Two-mode Rabi model: which of two sectors lies lower

A doublet (σz = ±1, σ₊ = σ₋† = |↑⟩⟨↓|) couples to untruncated oscillators a and b. In units of a's quantum,
H = a†a + 0.75b†b + 1.5σz + 0.3(ab + a†b†)(σ₊ + σ₋).
E₁ is the lowest energy among the states that H connects to |0,0,↓⟩ (no quanta in a, none in b), and E₂ the same for |0,1,↓⟩. Enclose E₂ − E₁.

Bounds are rounded outwards (lower ones down, upper ones up), and pivots are rounded down. Gaps come from the printed numbers.

First sector. abσ₊ annihilates |0,0,↓⟩, and a†b†σ₊ and a†b†σ₋ alternately generate |0,0,↓⟩, |1,1,↑⟩, |2,2,↓⟩, |3,3,↑⟩, |4,4,↓⟩, …. In this chain d(n) = ⟨n|H|n⟩ and β(n) = ⟨n−1|H|n⟩², counting sites from 0.
|2j,2j,↓⟩: d(2j) = 2j + 0.75(2j) − 1.5 = 3.5j − 1.5, β(2j) = 0.09(2j)².
|2j+1,2j+1,↑⟩: d(2j+1) = (2j+1) + 0.75(2j+1) + 1.5 = 3.5j + 3.25, β(2j+1) = 0.09(2j+1)².
Thus d = −1.5, 3.25, 2, 6.75, 5.5, 10.25, 9, 13.75, … and β = 0, 0.09, 0.36, 0.81, 1.44, 2.25, 3.24, 4.41, ….

Second sector. abσ₊ annihilates |0,1,↓⟩, and a†b†σ₊ and a†b†σ₋ alternately generate |0,1,↓⟩, |1,2,↑⟩, |2,3,↓⟩, |3,4,↑⟩, |4,5,↓⟩, ….
|2j,2j+1,↓⟩: d(2j) = 2j + 0.75(2j+1) − 1.5 = 3.5j − 0.75, β(2j) = 0.09(2j+1)(2j).
|2j+1,2j+2,↑⟩: d(2j+1) = (2j+1) + 0.75(2j+2) + 1.5 = 3.5j + 4, β(2j+1) = 0.09(2j+2)(2j+1).
Thus d = −0.75, 4, 2.75, 7.5, 6.25, 11, 9.75, 14.5, … and β = 0, 0.18, 0.54, 1.08, 1.8, 2.7, 3.78, 5.04, ….

In the first sector, ψ = (20, −1) has Σψ² = 401 and Σdψ² = −600 + 3.25 = −596.75, and the links subtract 2(20√0.09) ≥ 12, so ⟨H⟩ ≤ (−596.75 − 12)/401 ≤ −1.518. For any weight q > 0, a link can lower the energy by at most qψ(n)² + (β/q)ψ(n−1)², by a completed square. So H ≥ diag R, with R(n) = d(n) − q(n) − β(n+1)/q(n+1) and q(0) = 0. In the second sector, q(2j) = 2j+1 and q(2j+1) = 2j+2 give, for n ≥ 1,
R(2j) = 3.5j − 0.75 − (2j+1) − 0.09(2j+1) = 1.32j − 1.84,
R(2j+1) = 3.5j + 4 − (2j+2) − 0.09(2j+2) = 1.32j + 1.82.
Beyond site 3, R(n) ≥ R(4) = 0.8 ≥ x = −0.79, so there the pivots of H − x, eliminated inwards by p(n) = d(n) − x − β(n+1)/p(n+1), are at least q(n). From q(4) = 5, rounding down:
p(3): 8.29 − 1.8/5 → 7.93
p(2): 3.54 − 1.08/7.93 → 3.403
p(1): 4.79 − 0.54/3.403 → 4.631
p(0): 0.04 − 0.18/4.631 → 0.001
All are positive, so E₂ ≥ −0.79 > −1.518 ≥ E₁.

Conversely, for E₂, ψ = (50, −5, 1) has Σψ² = 2526 and Σdψ² = −1875 + 100 + 2.75 = −1772.25, and the links subtract 2(250√0.18 + 5√0.54) ≥ 219.4, so ⟨H⟩ ≤ (−1772.25 − 219.4)/2526 ≤ −0.788. For E₁, q(2j) = 1.6(2j) and q(2j+1) = 1.6(2j+1) give
R(2j) = 3.5j − 1.5 − 1.6(2j) − 0.05625(2j+1) = 0.1875j − 1.55625,
R(2j+1) = 3.5j + 3.25 − 1.6(2j+1) − 0.05625(2j+2) = 0.1875j + 1.5375.
Beyond site 3, R(n) ≥ R(4) = −1.18125 ≥ x = −1.521, and from q(4) = 6.4:
p(3): 8.271 − 1.44/6.4 → 8.046
p(2): 3.521 − 0.81/8.046 → 3.42
p(1): 4.771 − 0.36/3.42 → 4.665
p(0): 0.021 − 0.09/4.665 → 0.001
Hence 0.728 ≤ E₂ − E₁ ≤ −0.788 + 1.521 = 0.733.

With more digits, and the two gaps' sum relative to the splitting of about 0.730:
last site kept | E₁ | E₂ | both gaps/splitting | decided | time
1 | [−1.51933, −1.51887] | [−0.7891, −0.7875] | 0.0028 | yes | 8 ms
2 | [−1.519306, −1.519284] | [−0.78893, −0.78882] | 1.8e-4 | yes | 7 ms
3 | [−1.51929678, −1.51929643] | [−0.7888755, −0.7888731] | 3.8e-6 | yes | 8 ms
So 0.7304209 ≤ E₂ − E₁ ≤ 0.7304237 from the last row, against 0.75 without the coupling. The last row's upper states have ⟨a†a⟩ ≈ 0.00438, ⟨b†b⟩ ≈ 0.00438 and ⟨σz⟩ ≈ −0.992, against ⟨a†a⟩ ≈ 0.00911, ⟨b†b⟩ ≈ 1.01 and ⟨σz⟩ ≈ −0.983 (uncertified).

With the couplings scaled by λ:
λ | E₂ − E₁
0.25 | [0.748, 0.749]
0.5 | [0.745, 0.746]
0.75 | [0.739, 0.740]
1 | [0.730, 0.731]
1.25 | [0.718, 0.719]
1.5 | [0.703, 0.704]
2 | [0.661, 0.662]